Choosing among the T1 and T2′ conditions

Example 1: H₇⁻ as a flat ring with equal angles and spacing 1.90 Å (singlet), in 6-311G

H₇⁻, as a flat ring with equal angles and spacing 1.90 Å. Its nuclei are fixed at these points, in Å:
H1 0 0 2.19
H2 1.712 0 1.365
H3 2.135 0 −0.487
H4 0.95 0 −1.973
H5 −0.95 0 −1.973
H6 −2.135 0 −0.487
H7 −1.712 0 1.365
We keep all 8 electrons in 21 localized RHF/6-311G orbitals. Filled in Hartree–Fock: 1 = σ(H2–H1–H7), 2 = σ(H2–H3), 3 = σ(H4–H5), 4 = σ(H6–H7). Empty: 5 = σ*(H1–H2–H3), 6 = σ*(H1–H7–H6), 7 = σ*(H4–H5). Outer (empty, and beyond the valence shells): 8–9 = s, s′ on H1; 10–11 = s, s′ on H2; 12–13 = s, s′ on H3; 14–15 = s, s′ on H4; 16–17 = s, s′ on H5; 18–19 = s, s′ on H6; 20–21 = s, s′ on H7.

H is the Hamiltonian in these orbitals, defined by its integrals rounded to doubles, and E₀ is its lowest singlet energy, in this finite basis and not the continuum. Energies are in millihartree, measured from the Hartree–Fock energy, rounded to −3.37050 hartree. Hartree–Fock means the solution that our iterations reach, which need not be the lowest. Bounds are proved, rounding errors included, and other numbers are only computed. The bounds are rounded outwards, and the windows between them come from the printed numbers. A solve can stop short of its optimum, usually by under 0.1 millihartree, so two solves of the same program can differ slightly.

A lower bound L comes from a semidefinite program that writes H − L as a sum of squares, plus terms that vanish at this electron number and spin. The P, Q and G conditions supply the squares O†O in which O is a sum of terms a_p a_q (P), of terms a†_p a†_q (Q), or of terms a†_p a_q and a constant (G). The T2′ condition supplies (C + u)†(C + u) + (C + v)(C + v)†, whose three-body parts cancel. Here C is a sum of cubic terms a†_p a_q a_r, and u and v are sums of single annihilators. The T1 condition supplies C†C + CC† with C a sum of terms a_p a_q a_r. For a singlet, T1 and T2′ each split by the spin of C, into a doublet and a quartet part. The quartet part of T2′ has no u or v, so it is plain T2. The dual program minimizes the energy over one- and two-electron density matrices that give the vanishing terms a zero mean and no allowed square a negative one. No real state need have these relaxed density matrices. A square's mean is a quadratic form in its coefficients, so each condition says that this form's matrix has no negative eigenvalue. To write it, we normal-order the terms with respect to Hartree–Fock, and count distinct products of spin-orbital operators as orthonormal.

An upper bound comes from a trial state, for which we try two or more choices of orbitals and starting point, suggested by a rough solve with the whole T2′ doublet, and keep the most promising. Apart from the bound, we compute the state's second-order perturbation correction, from a random sample of its terms if there are too many to sum.

A selected-CI trial state of about 1 million determinants in natural orbitals gives E₀ ≤ −239.0, and second-order perturbation theory would lower its energy by 0.01. P, Q and G give E₀ ≥ −294.2, so the window between the bounds is 55.2 wide.

P, Q, G and the whole T2′ doublet give E₀ ≥ −263.8, a window of 24.8. With all of T1 and the T2 quartet as well, E₀ ≥ −258.0, a window of 19.0.

In full, the cubic conditions have 3080 rows (T1 doublet), 1330 rows (T1 quartet), 9261 rows (T2′ doublet) and 4410 rows (T2 quartet), one for each independent cubic term. We now start again without them, and add only some at a time, chosen by where their three orbital indices lie. Each round tries several additions, and keeps the one that gains most per new row. We stop after nine rounds, or sooner if we have fewer than four additions to try, or if what is left to gain is under 3% of the rise from our first bound to the whole T2′ doublet's. The sets of orbitals are these.
set | what it holds | orbitals
occupied | the filled orbitals | 1–4
H6 | the orbitals that involve H6 | 4, 6, 18, 19
valence | the valence orbitals | 1–7
correlated | the orbitals whose occupation changes most in the trial state | 2, 3, 5–7

Before trying a change, we find the lowest and the fifth-lowest eigenvalue of the enlarged matrix at the present relaxed density matrices, in thousandths. A negative eigenvalue is a violation, and any above −0.05 is shown as 0.

For each cubic condition we consider all its rows, those with a repeated index, and those with at least one, two or three indices in each set. A round's candidates are the ones that would add at least 20 rows and at least 25% to our cubic rows, with only one of each size for each condition. If there are more than nine, we make a quick estimate of the lowest eigenvalue with each, and try the six with the lowest ratio of that to √(new rows), and three others at random.

Round 1. We try 9 of the 41 candidates.
addition | new rows | lowest eigenvalue | fifth
(a) T1 doublet, all three indices in the correlated set | 40 | −24.9 | 0
(b) T1 quartet, all three indices in the valence set | 35 | −38.8 | −17.3
(c) T1 quartet, at least one index in the correlated set | 770 | −42.7 | −20.3
(d) T2′ doublet, at least two indices in the H6 set | 880 | −17.8 | −0.3
(e) T2′ doublet, all three indices in the valence set | 343 | −105.2 | −63.5
(f) T2′ doublet, all three indices in the correlated set | 125 | −64.1 | −37.5
(g) T2 quartet, all three indices in the valence set | 147 | −62.8 | −43.0
(h) T2 quartet, at least one index in the valence set | 3136 | −68.3 | −48.6
(i) T2 quartet, all three indices in the correlated set | 50 | −45.3 | −10.3
Gains (here and below, from the unrounded bounds), largest first: (e) 16.2, (h) 11.7, (g) 7.4, (c) 3.3, (b) 2.4, (f) 2.3, (i) 1.4, (a) 0.73, (d) 0.69.
We add (b), which gives E₀ ≥ −291.8, a window of 52.8.

Round 2, with 35 rows of T1 quartet. We try 9 of the 42 candidates.
addition | new rows | lowest eigenvalue | fifth
(a) T1 doublet, all three indices in the valence set | 112 | −35.8 | −31.8
(b) T1 doublet, all three indices in the correlated set | 40 | −19.4 | 0
(c) T1 quartet, at least two indices in the occupied set | 84 | −3.0 | −0.7
(d) T2′ doublet, all three indices in the valence set | 343 | −84.7 | −58.7
(e) T2′ doublet, at least two indices in the valence set | 2401 | −95.4 | −65.6
(f) T2′ doublet, all three indices in the correlated set | 125 | −47.3 | −21.2
(g) T2 quartet, at least one index in the H6 set | 2098 | −32.8 | −20.0
(h) T2 quartet, all three indices in the valence set | 147 | −35.5 | −31.1
(i) T2 quartet, all three indices in the correlated set | 50 | −23.4 | −1.8
Gains, largest first: (e) 23.7, (d) 13.9, (a) 7.1, (h) 5.1, (g) 3.4, (f) 1.6, (i) 0.56, (b) 0.50, (c) 0.32.
We add (a), which gives E₀ ≥ −284.7, a window of 45.7.

Round 3, with 35 rows of T1 quartet and 112 rows of T1 doublet. We try 9 of the 40 candidates.
addition | new rows | lowest eigenvalue | fifth
(a) T1 doublet, at least two indices in the H6 set | 270 | −9.5 | −2.7
(b) T2′ doublet, all three indices in the valence set | 343 | −47.8 | −30.8
(c) T2′ doublet, at least two indices in the valence set | 2401 | −60.3 | −45.8
(d) T2′ doublet, all three indices in the correlated set | 125 | −17.8 | 0
(e) T2′ doublet, at least two indices in the correlated set | 1325 | −45.8 | −26.0
(f) T2 quartet, all three indices in the valence set | 147 | −30.3 | −21.8
(g) T2 quartet, all three indices in the correlated set | 50 | −17.0 | 0
(h) T2 quartet, at least two indices in the correlated set | 610 | −28.1 | −11.6
(i) T2 quartet, at least one index in the correlated set | 2490 | −34.5 | −22.5
Gains, largest first: (c) 16.8, (b) 7.4, (e) 6.7, (i) 5.0, (f) 2.1, (a) 1.6, (h) 1.4, (d) 0.59, (g) 0.31.
We add (b), which gives E₀ ≥ −277.3, a window of 38.3.

Round 4, with 35 rows of T1 quartet, 112 rows of T1 doublet and 343 rows of T2′ doublet. We try 9 of the 36 candidates.
addition | new rows | lowest eigenvalue | fifth
(a) T1 doublet, at least two indices in the H6 set | 270 | −5.6 | −1.4
(b) T1 doublet, at least two indices in the valence set | 686 | −9.7 | −7.3
(c) T1 doublet, at least two indices in the correlated set | 350 | −8.2 | −4.8
(d) T1 quartet, at least two indices in the valence set | 294 | −5.6 | 0
(e) T1 quartet, at least one index in the correlated set | 735 | −5.8 | 0
(f) T2′ doublet, at least two indices in the correlated set | 1050 | −10.1 | −6.1
(g) T2 quartet, all three indices in the valence set | 147 | −5.5 | −1.7
(h) T2 quartet, at least two indices in the valence set | 1127 | −12.0 | −7.8
(i) T2 quartet, at least one index in the valence set | 3136 | −12.8 | −8.6
Gains, largest first: (f) 4.6, (b) 3.8, (i) 2.9, (c) 2.1, (h) 1.5, (a) 0.98, (g) 0.30, (e) 0.13, (d) 0.12.
We add (c), which gives E₀ ≥ −275.2, a window of 36.2.

Round 5, with 35 rows of T1 quartet, 462 rows of T1 doublet and 343 rows of T2′ doublet. We try 9 of the 32 candidates.
addition | new rows | lowest eigenvalue | fifth
(a) T1 doublet, at least two indices in the valence set | 336 | −5.6 | −3.1
(b) T1 doublet, at least one index in the correlated set | 1260 | −6.0 | −4.5
(c) T1 doublet, in full | 2618 | −7.5 | −5.6
(d) T1 quartet, at least two indices in the valence set | 294 | −5.7 | 0
(e) T2′ doublet, at least two indices in the valence set | 2058 | −15.1 | −12.3
(f) T2′ doublet, at least two indices in the correlated set | 1050 | −10.0 | −5.5
(g) T2 quartet, at least two indices in the valence set | 1127 | −12.5 | −6.2
(h) T2 quartet, at least two indices in the correlated set | 610 | −8.0 | 0
(i) T2 quartet, a repeated index | 420 | 0 | 0
Gains, largest first: (e) 8.7, (c) 7.1, (f) 4.1, (b) 3.7, (a) 1.7, (g) 1.4, (h) 0.26, (d) 0.14, (i) 0.00.
We add (a), which gives E₀ ≥ −273.5, a window of 34.5.

Round 6, with 35 rows of T1 quartet, 798 rows of T1 doublet and 343 rows of T2′ doublet. We try 9 of the 29 candidates.
addition | new rows | lowest eigenvalue | fifth
(a) T1 doublet, at least one index in the valence set | 1372 | −5.0 | −4.3
(b) T1 quartet, at least two indices in the valence set | 294 | −4.7 | 0
(c) T2′ doublet, at least two indices in the occupied set | 672 | −5.2 | −3.6
(d) T2′ doublet, at least two indices in the valence set | 2058 | −14.1 | −11.8
(e) T2′ doublet, at least two indices in the correlated set | 1050 | −10.0 | −5.2
(f) T2′ doublet, at least one index in the correlated set | 4830 | −17.0 | −12.3
(g) T2 quartet, at least two indices in the H6 set | 398 | −0.6 | 0
(h) T2 quartet, at least two indices in the valence set | 1127 | −11.8 | −5.4
(i) T2 quartet, at least two indices in the correlated set | 610 | −7.5 | 0
Gains, largest first: (f) 9.2, (d) 8.2, (a) 4.4, (e) 3.8, (c) 2.3, (h) 1.1, (i) 0.22, (b) 0.11, (g) 0.00.
We add (d), which gives E₀ ≥ −265.3, a window of 26.3.

Round 7, with 35 rows of T1 quartet, 798 rows of T1 doublet and 2401 rows of T2′ doublet. We try 9 of the 17 candidates.
addition | new rows | lowest eigenvalue | fifth
(a) T1 doublet, at least one index in the H6 set | 990 | −3.7 | −2.7
(b) T1 doublet, at least one index in the valence set | 1372 | −3.7 | −3.4
(c) T1 doublet, at least one index in the correlated set | 980 | −3.5 | −2.7
(d) T1 doublet, in full | 2282 | −4.4 | −3.6
(e) T1 quartet, at least one index in the valence set | 931 | 0 | 0
(f) T1 quartet, in full | 1295 | 0 | 0
(g) T2′ doublet, a repeated index | 854 | −3.5 | −2.3
(h) T2 quartet, at least one index in the H6 set | 2098 | −0.1 | 0
(i) T2 quartet, at least two indices in the valence set | 1127 | −2.4 | 0
Gains, largest first: (d) 4.4, (b) 3.9, (g) 2.8, (c) 2.7, (a) 1.7, (e) 0.01, (f) 0.01, (h) 0.01, (i) 0.01.
We add (g), which gives E₀ ≥ −262.5, a window of 23.5.

Round 8, with 35 rows of T1 quartet, 798 rows of T1 doublet and 3255 rows of T2′ doublet. We try 9 of the 13 candidates.
addition | new rows | lowest eigenvalue | fifth
(a) T1 doublet, at least one index in the valence set | 1372 | −3.4 | −2.6
(b) T1 doublet, in full | 2282 | −4.0 | −2.9
(c) T1 quartet, in full | 1295 | 0 | 0
(d) T2′ doublet, at least one index in the H6 set | 2706 | −0.7 | −0.4
(e) T2′ doublet, at least one index in the valence set | 3822 | −1.1 | −0.8
(f) T2′ doublet, at least one index in the correlated set | 2730 | −0.9 | −0.6
(g) T2′ doublet, in full | 6006 | −1.1 | −0.9
(h) T2 quartet, at least two indices in the valence set | 1127 | −1.1 | 0
(i) T2 quartet, at least one index in the valence set | 3136 | −1.5 | 0
Gains, largest first: (b) 3.4, (a) 3.0, (g) 1.3, (e) 1.2, (f) 0.83, (d) 0.55, (c) 0.00, (h) 0.00, (i) 0.00.
We add (a), which gives E₀ ≥ −259.5, a window of 20.5.

Round 9, with 35 rows of T1 quartet, 2170 rows of T1 doublet and 3255 rows of T2′ doublet.
addition | new rows | lowest eigenvalue | fifth
(a) T2′ doublet, at least one index in the occupied set | 2184 | −1.0 | −0.4
(b) T2′ doublet, at least one index in the H6 set | 2706 | −0.9 | −0.4
(c) T2′ doublet, at least one index in the valence set | 3822 | −1.3 | −1.0
(d) T2′ doublet, at least one index in the correlated set | 2730 | −1.0 | −0.6
(e) T2′ doublet, in full | 6006 | −1.4 | −1.0
(f) T2 quartet, at least one index in the H6 set | 2098 | 0 | 0
(g) T2 quartet, at least one index in the valence set | 3136 | −0.6 | 0
(h) T2 quartet, at least one index in the correlated set | 2490 | 0 | 0
(i) T2 quartet, in full | 4410 | −0.6 | −0.1
Gains, largest first: (c) 1.1, (e) 1.1, (d) 0.71, (a) 0.45, (b) 0.45, (i) 0.01, (f) 0.00, (g) 0.00, (h) 0.00.
We add (c), which gives E₀ ≥ −258.5, a window of 19.5.

Example 2: H₇⁻ as a flat ring with equal angles and spacing 2.35 Å (singlet), in 6-311G

The definitions and methods carry over from above, with every symbol now referring to this example.

H₇⁻, as a flat ring with equal angles and spacing 2.35 Å. Its nuclei are fixed at these points, in Å:
H1 0 0 2.708
H2 2.117 0 1.688
H3 2.64 0 −0.603
H4 1.175 0 −2.44
H5 −1.175 0 −2.44
H6 −2.64 0 −0.603
H7 −2.117 0 1.688
We keep all 8 electrons in 21 localized RHF/6-311G orbitals. Filled in Hartree–Fock: 1 = σ(H2–H1–H7), 2 = σ(H2–H3), 3 = σ(H4–H5), 4 = σ(H6–H7). Empty: 5 = σ*(H1–H2–H3), 6 = σ*(H1–H7–H6), 7 = σ*(H4–H5). Outer (empty, and beyond the valence shells): 8–9 = s, s′ on H1; 10–11 = s, s′ on H2; 12–13 = s, s′ on H3; 14–15 = s, s′ on H4; 16–17 = s, s′ on H5; 18–19 = s, s′ on H6; 20–21 = s, s′ on H7.

Energies are in millihartree, measured from the Hartree–Fock energy, rounded to −3.21032 hartree.

A selected-CI trial state of about 990,000 determinants in natural orbitals gives E₀ ≤ −337.1, and second-order perturbation theory would lower its energy by 0.01. P and G alone give E₀ ≥ −429.7, so the window between the bounds is 92.6 wide.

P, Q, G and the whole T2′ doublet give E₀ ≥ −364.7, a window of 27.6. With all of T1 and the T2 quartet as well, E₀ ≥ −353.9, a window of 16.8.

In full, the cubic conditions have 3080 rows (T1 doublet), 1330 rows (T1 quartet), 9261 rows (T2′ doublet) and 4410 rows (T2 quartet), one for each independent cubic term. The sets of orbitals are these.
set | what it holds | orbitals
occupied | the filled orbitals | 1–4
H2 | the orbitals that involve H2 | 1, 2, 5, 10, 11
valence | the valence orbitals | 1–7
correlated | the orbitals whose occupation changes most in the trial state | 1, 2, 4–7

We also try Q in every round until we add it.

Round 1. We try Q and 9 of the 53 candidates.
addition | new rows | lowest eigenvalue | fifth
(a) Q, in full | 441 | −116.7 | −82.3
(b) T1 doublet, all three indices in the H2 set | 40 | −46.9 | −26.3
(c) T1 doublet, a repeated index | 420 | −61.0 | −54.4
(d) T1 quartet, all three indices in the valence set | 35 | −121.4 | −23.0
(e) T1 quartet, all three indices in the correlated set | 20 | −60.5 | −5.2
(f) T2′ doublet, all three indices in the valence set | 343 | −267.5 | −219.8
(g) T2′ doublet, all three indices in the correlated set | 216 | −192.4 | −147.9
(h) T2′ doublet, at least one index in the correlated set | 5886 | −279.5 | −228.9
(i) T2 quartet, all three indices in the valence set | 147 | −174.7 | −123.8
(j) T2 quartet, all three indices in the correlated set | 90 | −118.4 | −77.6
Gains (here and below, from the unrounded bounds), largest first: (a) 37.5, (h) 30.2, (f) 16.3, (g) 8.3, (i) 6.9, (d) 3.9, (j) 2.9, (b) 2.1, (c) 1.0, (e) 0.85.
We add (d), which gives E₀ ≥ −425.9, a window of 88.8.

Round 2, with 35 rows of T1 quartet. We try Q and 9 of the 51 candidates.
addition | new rows | lowest eigenvalue | fifth
(a) Q, in full | 441 | −102.9 | −34.8
(b) T1 doublet, all three indices in the H2 set | 40 | −51.3 | −10.8
(c) T1 doublet, all three indices in the valence set | 112 | −96.9 | −66.1
(d) T1 doublet, all three indices in the correlated set | 70 | −63.1 | −39.8
(e) T2′ doublet, all three indices in the H2 set | 125 | −66.4 | −5.1
(f) T2′ doublet, all three indices in the valence set | 343 | −167.7 | −155.6
(g) T2′ doublet, all three indices in the correlated set | 216 | −130.9 | −105.8
(h) T2′ doublet, at least one index in the correlated set | 5886 | −182.4 | −166.6
(i) T2 quartet, all three indices in the occupied set | 24 | 0 | 0
(j) T2 quartet, at least two indices in the H2 set | 610 | −44.8 | −16.9
Gains, largest first: (a) 34.8, (h) 26.3, (f) 12.4, (g) 4.9, (c) 4.5, (b) 1.6, (d) 1.4, (j) 0.84, (e) 0.33, (i) 0.02.
We add (a), which gives E₀ ≥ −391.1, a window of 54.0.

Round 3, with 35 rows of T1 quartet and 441 rows of Q. We try 9 of the 51 candidates.
addition | new rows | lowest eigenvalue | fifth
(a) T1 doublet, all three indices in the H2 set | 40 | −32.0 | 0
(b) T1 doublet, all three indices in the valence set | 112 | −58.7 | −50.9
(c) T1 doublet, all three indices in the correlated set | 70 | −52.0 | −29.3
(d) T1 quartet, at least one index in the occupied set | 616 | −9.4 | −6.6
(e) T2′ doublet, all three indices in the valence set | 343 | −102.3 | −93.5
(f) T2′ doublet, all three indices in the correlated set | 216 | −80.6 | −61.0
(g) T2′ doublet, at least two indices in the correlated set | 1836 | −107.8 | −92.9
(h) T2′ doublet, in full | 9261 | −115.3 | −110.7
(i) T2 quartet, all three indices in the correlated set | 90 | −47.3 | −19.7
Gains, largest first: (h) 26.4, (g) 17.2, (e) 13.7, (b) 12.7, (c) 5.7, (f) 4.8, (i) 1.2, (d) 0.56, (a) 0.47.
We add (b), which gives E₀ ≥ −378.4, a window of 41.3.

Round 4, with 35 rows of T1 quartet, 441 rows of Q and 112 rows of T1 doublet. We try 9 of the 46 candidates.
addition | new rows | lowest eigenvalue | fifth
(a) T1 quartet, at least one index in the correlated set | 840 | −6.9 | −6.1
(b) T2′ doublet, all three indices in the valence set | 343 | −71.9 | −57.3
(c) T2′ doublet, all three indices in the correlated set | 216 | −46.8 | −18.2
(d) T2 quartet, at least two indices in the occupied set | 398 | −55.6 | −20.7
(e) T2 quartet, at least two indices in the H2 set | 610 | −32.5 | −3.2
(f) T2 quartet, all three indices in the valence set | 147 | −58.3 | −32.0
(g) T2 quartet, at least two indices in the valence set | 1127 | −64.2 | −40.0
(h) T2 quartet, all three indices in the correlated set | 90 | −41.5 | −4.5
(i) T2 quartet, at least two indices in the correlated set | 855 | −53.9 | −32.3
Gains, largest first: (b) 3.7, (g) 2.4, (i) 1.9, (f) 1.6, (d) 1.3, (c) 1.0, (e) 0.55, (h) 0.47, (a) 0.29.
We add (f), which gives E₀ ≥ −376.8, a window of 39.7.

Round 5, with 35 rows of T1 quartet, 441 rows of Q, 112 rows of T1 doublet and 147 rows of T2 quartet. We try 9 of the 42 candidates.
addition | new rows | lowest eigenvalue | fifth
(a) T1 doublet, at least one index in the correlated set | 1848 | −20.2 | −13.6
(b) T2′ doublet, all three indices in the valence set | 343 | −57.0 | −23.4
(c) T2′ doublet, at least two indices in the valence set | 2401 | −75.5 | −42.0
(d) T2′ doublet, at least one index in the valence set | 6517 | −77.9 | −45.4
(e) T2′ doublet, all three indices in the correlated set | 216 | −35.7 | −4.4
(f) T2′ doublet, at least two indices in the correlated set | 1836 | −70.3 | −33.2
(g) T2′ doublet, at least one index in the correlated set | 5886 | −77.5 | −44.2
(h) T2 quartet, at least one index in the H2 set | 2367 | −10.8 | −7.9
(i) T2 quartet, at least two indices in the correlated set | 714 | −8.7 | −7.3
Gains, largest first: (d) 12.4, (g) 11.3, (a) 10.8, (c) 8.9, (f) 5.7, (b) 2.4, (h) 1.3, (e) 0.70, (i) 0.54.
We add (b), which gives E₀ ≥ −374.3, a window of 37.2.

Round 6, with 35 rows of T1 quartet, 441 rows of Q, 112 rows of T1 doublet, 147 rows of T2 quartet and 343 rows of T2′ doublet. We try 9 of the 37 candidates.
addition | new rows | lowest eigenvalue | fifth
(a) T1 doublet, at least two indices in the occupied set | 224 | −7.8 | −5.3
(b) T1 doublet, at least two indices in the H2 set | 396 | −10.2 | −3.9
(c) T1 doublet, at least two indices in the valence set | 686 | −13.5 | −9.4
(d) T1 doublet, at least two indices in the correlated set | 504 | −13.2 | −8.8
(e) T1 doublet, at least one index in the correlated set | 1848 | −14.3 | −10.7
(f) T1 doublet, a repeated index | 378 | −7.1 | −4.5
(g) T1 quartet, at least one index in the valence set | 931 | 0 | 0
(h) T1 quartet, at least two indices in the correlated set | 210 | 0 | 0
(i) T2′ doublet, at least two indices in the correlated set | 1512 | −13.7 | −9.5
Gains, largest first: (e) 10.4, (c) 5.3, (i) 4.5, (d) 4.4, (b) 2.5, (a) 2.3, (f) 2.2, (g) 0.00, (h) 0.00.
We add (a), which gives E₀ ≥ −372.0, a window of 34.9.

Round 7, with 35 rows of T1 quartet, 441 rows of Q, 336 rows of T1 doublet, 147 rows of T2 quartet and 343 rows of T2′ doublet. We try 9 of the 35 candidates.
addition | new rows | lowest eigenvalue | fifth
(a) T1 doublet, at least two indices in the H2 set | 324 | −5.2 | −2.4
(b) T1 doublet, at least two indices in the valence set | 462 | −9.3 | −5.0
(c) T1 doublet, at least two indices in the correlated set | 378 | −7.7 | −4.7
(d) T1 doublet, at least one index in the correlated set | 1638 | −10.8 | −7.2
(e) T1 quartet, at least two indices in the valence set | 294 | 0 | 0
(f) T2′ doublet, at least one index in the occupied set | 4032 | −16.8 | −13.7
(g) T2′ doublet, at least two indices in the valence set | 2058 | −14.6 | −13.5
(h) T2′ doublet, at least two indices in the correlated set | 1512 | −12.8 | −9.5
(i) T2 quartet, at least two indices in the correlated set | 714 | −6.1 | −2.7
Gains, largest first: (d) 8.9, (f) 6.4, (g) 6.0, (h) 4.2, (b) 3.0, (c) 2.5, (a) 1.4, (i) 0.32, (e) 0.02.
We add (c), which gives E₀ ≥ −369.5, a window of 32.4.

Round 8, with 35 rows of T1 quartet, 441 rows of Q, 714 rows of T1 doublet, 147 rows of T2 quartet and 343 rows of T2′ doublet. We try 9 of the 29 candidates.
addition | new rows | lowest eigenvalue | fifth
(a) T1 doublet, at least one index in the H2 set | 1170 | −6.4 | −5.0
(b) T2′ doublet, at least one index in the occupied set | 4032 | −16.2 | −13.2
(c) T2′ doublet, at least two indices in the valence set | 2058 | −13.9 | −12.5
(d) T2′ doublet, at least one index in the valence set | 6174 | −19.6 | −17.5
(e) T2′ doublet, at least two indices in the correlated set | 1512 | −12.3 | −9.0
(f) T2′ doublet, at least one index in the correlated set | 5544 | −19.0 | −16.2
(g) T2′ doublet, a repeated index | 1148 | −8.9 | −6.6
(h) T2 quartet, at least one index in the correlated set | 2688 | −8.4 | −6.4
(i) T2 quartet, in full | 4263 | −8.6 | −6.9
Gains, largest first: (d) 9.1, (f) 8.0, (c) 5.8, (b) 5.7, (e) 3.9, (a) 3.3, (g) 3.2, (i) 2.0, (h) 1.5.
We add (a), which gives E₀ ≥ −366.2, a window of 29.1.

Round 9, with 35 rows of T1 quartet, 441 rows of Q, 1884 rows of T1 doublet, 147 rows of T2 quartet and 343 rows of T2′ doublet. We try 9 of the 24 candidates.
addition | new rows | lowest eigenvalue | fifth
(a) T1 doublet, at least one index in the valence set | 624 | −6.2 | −5.2
(b) T1 quartet, at least one index in the H2 set | 739 | 0 | 0
(c) T2′ doublet, at least one index in the occupied set | 4032 | −15.2 | −12.7
(d) T2′ doublet, at least two indices in the valence set | 2058 | −13.7 | −12.3
(e) T2′ doublet, at least one index in the valence set | 6174 | −18.5 | −16.2
(f) T2′ doublet, at least two indices in the correlated set | 1512 | −11.9 | −8.9
(g) T2′ doublet, at least one index in the correlated set | 5544 | −17.9 | −15.2
(h) T2′ doublet, a repeated index | 1148 | −8.4 | −6.1
(i) T2 quartet, at least one index in the occupied set | 1960 | −7.2 | −5.8
Gains, largest first: (e) 8.3, (g) 7.2, (d) 5.4, (c) 5.0, (a) 4.4, (f) 3.6, (h) 2.9, (i) 0.46, (b) 0.01.
We add (a), which gives E₀ ≥ −361.8, a window of 24.7.